A ring of 18 squares around 2/5 of a flux quantum

A · · · ·
B C D E F
G H I J K
L ○ ○ ○ M
N O P Q R

A flux f = 2/5 threads the hole ○, and the lettered unit squares are field-free, with Neumann walls. Bound the lowest eigenvalue λ₁ of the continuum magnetic Laplacian.

Bounds, including those on the difference between two levels, are rounded outwards (lower ones down, upper ones up). Gaps and that difference come from the printed bounds.

For an upper bound, let ψ have constant modulus, and let its phase change only across the strips from the hole to the outside: L, M, O, P and Q of length 1; CH, DI and EJ of length 2. They add like resistors, to Σ1/length = 13/2, so λ₁ ≤ (4π/5)²/(18×13/2) ≤ 0.0540.

From below, split ψ into its means on the squares and a remainder, which costs at least π². That gives 1/λ₁ ≤ 1/a + 1/π², where a is the lowest level of the squares' graph Laplacian, with the phase 4π/5 on NO. Less 0.0295, that matrix has these Gaussian pivots:

square | neighbours | diagonal | pivot
A | B | 0.9705 | 0.971
B | A C G | 2.9705 | 1.940
C | B D H | 2.9705 | 2.455
D | C E I | 2.9705 | 2.563
E | D F J | 2.9705 | 2.580
F | E K | 1.9705 | 1.583
G | B H L | 2.9705 | 2.326
H | C G I | 2.9705 | 1.815
I | D H J | 2.9705 | 1.654
J | E I K | 2.9705 | 1.527
K | F J M | 2.9705 | 1.139
L | G N | 1.9705 | 1.077
M | K R | 1.9705 | 0.995
N | L O | 1.9705 | 0.950
O | N P | 1.9705 | 0.918
P | O Q | 1.9705 | 0.882
Q | P R | 1.9705 | 0.836
R | M Q | 1.9705 | 0.0014

All 18 are positive, so a > 0.0295 and λ₁ ≥ 0.0294. On Crouzeix–Raviart triangles of diameter h:

h | edges | Liu's bound | linear Ritz | gap/Ritz | time
1 | 122 | 0.0319 | 0.0378 | 16% | 20 ms
1/2 | 460 | 0.0334 | 0.0358 | 6.7% | 30 ms
1/4 | 1784 | 0.03404 | 0.03496 | 2.6% | 60 ms
1/8 | 7024 | 0.03430 | 0.03467 | 1.1% | 0.2 s

Given Liu's bound on a higher level, Lehmann–Goerisch with quartic elements encloses two.

f | graph bound | given | λ₁ | λ₂ | strips' bound
1/12 | 0.00145 | λ₃ ≥ 0.311 | 0.001707 to 0.001709 | 0.2174 to 0.2175 | π²/4212 ≤ 0.00235
1/6 | 0.00579 | λ₃ ≥ 0.345 | 0.006765 to 0.006766 | 0.1873 to 0.1874 | π²/1053 ≤ 0.00938
1/4 | 0.0126 | λ₃ ≥ 0.381 | 0.01492 to 0.01493 | 0.1574 to 0.1575 | π²/468 ≤ 0.0211
1/3 | 0.0217 | λ₃ ≥ 0.415 | 0.02550 to 0.02551 | 0.1306 to 0.1307 | 4π²/1053 ≤ 0.0375
2/5 | 0.0294 | λ₃ ≥ 0.436 | 0.03448 to 0.03449 | 0.1132 to 0.1133 | 16π²/2925 ≤ 0.0540
5/12 | 0.0311 | λ₃ ≥ 0.441 | 0.03651 to 0.03652 | 0.1098 to 0.1099 | 25π²/4212 ≤ 0.0586
1/2 | 0.0358 | λ₃ ≥ 0.451 | 0.04212 to 0.04213 | 0.1008 to 0.1009 | π²/117 ≤ 0.0844

At f = 1/2 they avoid crossing by 0.0586 to 0.0588, and the lower quartic state has these probabilities, in percent and uncertified:

9.1   ·   ·   ·   ·
8.4 8.4 8.3 7.9 7.4
6.9 7.8 8.1 7.4 6.3
4.4   ○   ○   ○ 3.8
2.3 0.9 0.1 0.6 1.9